15 + 12 unequal charges on the sphere S² with the Gaussian core exp(−3r²)

27 classical particles lie on the unit sphere in ℝ³: 15 of kind A with charge q = 1 and 12 of kind B with charge q = 3. A pair at chord distance r has the energy qq′ times exp(−3r²). Enclose the lowest total energy E₀.

Bounds are rounded outwards (lower ones down, upper ones up). Unless stated otherwise, gaps come from the printed bounds, and shares of the gap are rounded so that they add up.

With t = x·y = 1 − r²/2, two unit charges have f(t) = exp(6t − 6). The zonal polynomials of S² are P₁ = t, P₂ = (3t² − 1)/2, P₃ = (5t³ − 3t)/2, P₄ = (35t⁴ − 30t² + 3)/8, … By the addition theorem, Σ_ij z_i z_j P_k(t_ij) ≥ 0 for any weights z.

First take z = q. Then any h = Σ c_k P_k ≤ f with c₁, c₂, … ≥ 0 gives E₀ ≥ [2601c₀ − 123h(1)]/2, as Σq = 51 and Σq² = 123. That is the Delsarte–Yudin problem for M = 867/41 ≈ 21.146 equal particles. If their low multipoles vanished, a particle's partners would have Σ t^j = M⟨t^j⟩ − 1, with the uniform average ⟨t^j⟩, that is −1, 6.0488, −1, 3.2293, −1, 2.0209, … The best h of degree m touches f at the nodes t of their Gauss or Radau rule, with weights w, and proves 61.5 Σ w f. The table skips some m, and uses the unrounded t and w.
m | t (w) | f(t) | lower bound
1 | −0.050 (20.15) | 0.001840 | 2.2
2 | −1 (5), 0.264 (15.15) | 6.144×10⁻⁶, 0.01206 | 11.2
3 | −0.604 (9.91), 0.487 (10.23) | 6.609×10⁻⁵, 0.04617 | 29.0
4 | −1 (2.17), −0.342 (10.07), 0.584 (7.91) | 6.144×10⁻⁶, 0.0003176, 0.08242 | 40.2
5 | −0.798 (5.28), −0.096 (8.62), 0.646 (6.25) | 2.069×10⁻⁵, 0.001395, 0.1199 | 46.79
7 | −0.933 (2.01), −0.571 (5.56), 0.053 (7.13), 0.673 (5.45) | 9.205×10⁻⁶, 8.053×10⁻⁵, 0.003412, 0.1408 | 48.70

A single h touches f at the same t for all pairs, whatever their charges. Instead give pairs of the kinds a and b their own h_ab = c_ab + Σ G_k[a, b] P_k ≤ f. If the matrices G_k are positive semidefinite, each multipole term T_k = ½ Σ_ij q_i q_j G_k[a_i, a_j] P_k(t_ij) is nonnegative, and E is a constant plus Σ_pairs qq′(f − h_ab) + Σ T_k. A certificate of degree 4, checked in interval arithmetic, is
h_AA = 0.05865 + 0.1759 P₁ + 0.1932 P₂ + 0.1544 P₃ + 0.0782 P₄
h_AB = 0.05644 + 0.1522 P₁ + 0.1635 P₂ + 0.1189 P₃ + 0.051 P₄
h_BB = 0.05172 + 0.1317 P₁ + 0.1384 P₂ + 0.0933 P₃ + 0.0348 P₄
The G_k pass an exact positivity test, with determinants 1.2×10⁻⁶, 6.6×10⁻⁶, 0.00027, 0.00012. The constant is qq′c_ab for each pair, less ½q² Σ_k G_k[a, a] for each particle:
E₀ ≥ 105 × 0.05865 + 540 × 0.05644 + 594 × 0.05172 − 7.5 × 0.6017 − 54 × 0.3982 = 41.34198.

Semidefinite programs give the best certificates. The middle columns are the dual optimum's nearest shell with at least 0.05 partners, as t (partners), and are uncertified.
degree | A around A | A around B | B around B | lower bound | seconds
1 | 0.001 (14) | −0.035 (15) | −0.071 (11) | 2.3 | 0.08
2 | 0.334 (11.26) | 0.283 (10.87) | 0.233 (8.46) | 11.4 | 0.1
4 | 0.693 (7.31) | 0.607 (4.78) | 0.534 (4.92) | 41.39 | 0.2
6 | 0.822 (5.9) | 0.666 (2.52) | 0.602 (4.25) | 49.925 | 0.3
9 | 0.872 (4.21) | 0.658 (1.67) | 0.611 (4.49) | 50.523 | 0.4
15 | 1 (0.1) | 0.649 (1.63) | 0.613 (4.49) | 50.548 | 0.8
24 | 0.89 (2.93) | 0.648 (1.64) | 0.613 (4.48) | 50.549 | 1.5

The best of 800 numerical descents (point group Cs) has its nearest pairs in these ranges (up to four in a row).
pairs | t (partners) | energy of all such pairs
A around A | 0.98 to 0.64 (5.07), 0.53 to 0.19 (3.33), 0.12 to 0.09 (0.53), 0.01 to −0.15 (1.47) | 13.901
A around B | 0.78 to 0.62 (2.5), 0.45 (0.17), 0.39 to 0.36 (0.67), 0.3 to −0.24 (5.58) | 17.437
B around B | 0.63 to 0.51 (4), 0.15 (0.33), −0.003 to −0.15 (2.5), −0.25 to −0.38 (1.67) | 19.572
So 50.549 ≤ E₀ ≤ 50.910. Relative to the upper bound, the gap is 4.3% with a single h of degree 7, and with matrices 95% at degree 1, 78% at 2, 19% at 4, 1.9% at 6, 0.76% at 9, 0.71% at 15 and 0.71% at 24.

From unrounded values, the last gap comes from f − h on AB pairs (36%), f − h on BB pairs (25%), f − h on AA pairs (7%), T₇ (6%) and other terms, each no larger (26% in all). In the degree-24 certificate, the top eigenvectors of G₁, G₂, …, times the charges, weight a B 2.72, 2.68, 2.56, 2.35, 1.95, 1.27, 0.3, −0.82 times as much as an A, against the charge ratio 3.